Weighted clusters for the spin-1/2 J–Q model on the martini lattice with centred triangles, J = (1, 1, 1), Q = 5

Spins 1/2 sit on the infinite martini lattice with centred triangles. Its 2D cell has five sites (A1 to A3, B, C), and B(0,−1) is B shifted by (0,−1) cells. Each cell's nine bonds form three symmetry classes:
class 1, J₁ = 1: A1–A2, A1–A3, A2–A3 (making triangles)
class 2, J₂ = 1: A1–B(0,−1), A2–B, A3–B(−1,0) (making three-arm stars)
class 3, J₃ = 1: A1–C, A2–C, A3–C (spokes, making three-arm stars)
H = Σ J Sᵢ·Sⱼ − Q Σ R counts each bond once, with Q = 5 and ħ = 1. Each cell has a term R on the rings A1–A2–A3–C, A1–A2–C–A3 and A1–A3–A2–C. On a ring 1–2–3–4, R = Π₁₂Π₃₄ + Π₁₄Π₂₃, with the singlet projector Πᵢⱼ = 1/4 − Sᵢ·Sⱼ. Bound the ground-state energy per site, e.

Bounds are rounded outwards (lower ones down, upper ones up). Gaps and percentages come from the printed numbers.

Let c₁, c₂, c₃ be the means of ⟨S·S⟩ over each class and r that of ⟨R⟩ over the rings. Then e = 0.6 c₁ + 0.6 c₂ + 0.6 c₃ − 3r. One bond has S·S = −3/4, 1/4 at total spin 0, 1, with levels −0.75, 0.25. R lies between 0 and 3/2. Term by term, e ≥ −(9/5) × 0.75 − (3/5) × 7.5 = −5.8500.

Any state bounds e from above. These repeat a unit along the given cell vectors, perhaps with commuting or disjoint gates on top, so that interval arithmetic can evaluate them on the infinite lattice.
optimized unit | repeated by | e ≤
ten unentangled spins | (1,0) (1,−2) | −1.25 + 10⁻⁶
two 10-site clusters | (2,0) (0,2) | −3.3077
one 10-site cluster joined by one 4-site and one 3-site gate | (1,0) (1,−2) | −3.3102

For Anderson's cluster bound, spread one cell's total couplings, 3 for c₁, 3 for c₂, 3 for c₃ and −15 for r, over the matching terms in a cluster, to make an operator W. Averaged over its symmetry copies, ⟨W⟩ = 5e in the ground state, so e ≥ λ/5 for its lowest eigenvalue λ. The weights can be tuned, and other terms added with weights that cancel over equivalent places, since neither changes that average. These are five of 36 clusters tried with tuned weights, each the best trade-off of bound and simplicity in its size range:
I, C with its three neighbours and three further sites: C, A1, A2, A3, B, B(−1,0), B(0,−1)
II, A1 with three of its four neighbours and four further sites: A1, C, A2, A3, B, B(−1,0), A1(0,1), A1(−1,1)
III, C with its three neighbours and six further sites: C, A1, A2, A3, B, B(−1,0), A1(0,1), A1(−1,1), C(0,1), C(−1,1)
IV, C with its three neighbours and nine further sites: C, A1, A2, A3, B, B(−1,0), B(0,−1), A1(0,1), A2(−1,0), A2(0,−1), A3(1,0), A1(−1,1), A3(1,−1)
V, a 9-site ring with five of its nine neighbours: A1, A3, B(−1,0), A2(−1,0), A1(−1,0), B(−1,−1), A3(0,−1), A2(0,−1), B(0,−1), A2, C(−1,0), C(0,−1), A1(0,−1), A3(−1,0)

The table has certified lower bounds on e, with the number of free weights in brackets. The gap is from a row's best bound to the best trial state's energy, relative to 2.9352, that state's depth below the infinite-temperature energy −0.375.
cluster | sites | bonds by class | equal weights | tuned weights | added pair terms | added four-site terms | gap | seconds
I | 7 | 3+3+3 | −3.3160 | none free | none free | none free | 0.20% | <0.1
II | 8 | 3+4+3 | −3.5276 | −3.3161 (3) | −3.3161 (4) | −3.3160 (10) | 0.20% | 0.1
III | 10 | 3+4+5 | −3.5160 | −3.3161 (4) | −3.3161 (9) | −3.3160 (35) | 0.20% | 0.3
IV | 13 | 3+9+3 | −3.5009 | −3.3160 (1) | −3.3160 (2) | −3.3160 (3) | 0.20% | 1
V | 14 | 9+6+6 | −3.4249 | −3.3157 (8) | −3.3154 (30) | not run | 0.18% | 3
On V, tuned weights close 95% of the gap from −3.4249 and added pair terms 0.26%.

Number the sites of I from 1 to 7. Equal weights put 1 for c₁ on 2–3, 2–4, 3–4; 1 for c₂ on 2–7, 3–5, 4–6; 1 for c₃ on 1–2, 1–3, 1–4; −5 for r on 2–3–1–4, 2–3–4–1, 2–4–3–1. For total Sᶻ = 1/2, 3/2, 5/2, 7/2, W's lowest levels are −16.5799, −16.5277, −0.3680, 2.2500. Interval Cholesky factorization proves W ≥ −16.5799, so e ≥ −3.3160.

The best lower bound is the table's entry for V with added pair terms, whose certificate isn't printed. So −3.3154 ≤ e ≤ −3.3102, which is 2.0602 to 2.0654 below the unentangled state's −1.25. Diagonalizing 20 sites with periods (2,−2) (1,1) gives an uncertified −3.3132.
uncertified mean | optimum of cluster V | best trial state | difference × coefficient in e
c₁ | −0.2486 | −0.2492 | −0.0004
c₂ | −0.0528 | −0.0348 | 0.0108
c₃ | −0.2497 | −0.2497 | 0.0000
r | 0.9949 | 0.9967 | −0.0054
The last column adds up to 0.0050, which differs from cluster V's gap of 0.0052 owing to rounding.

Reusing cluster I, without added terms, at other values of Q gives these bounds, beside its uncertified means:
Q | e ≥ | c₁ | c₂ | c₃ | r
2 | −1.5400 | −0.24 | −0.14 | −0.25 | 0.97
3 | −2.1267 | −0.25 | −0.09 | −0.25 | 0.99
4 | −2.7200 | −0.25 | −0.07 | −0.25 | 0.99
6 | −3.9134 | −0.25 | −0.05 | −0.25 | 1.00
7 | −4.5114 | −0.25 | −0.04 | −0.25 | 1.00
9 | −5.7089 | −0.25 | −0.03 | −0.25 | 1.00
Used as a trial state at another Q, the original ground state has energy e + (−0.6 r)(Q − 5), which can't be below that row's bound. Since e ≤ −3.3102, Q = 9 gives r ≤ (−5.7089 + 3.3102)/(−2.4) ≤ 1.000 and Q = 3 gives r ≥ (−2.1267 + 3.3102)/1.2 ≥ 0.986.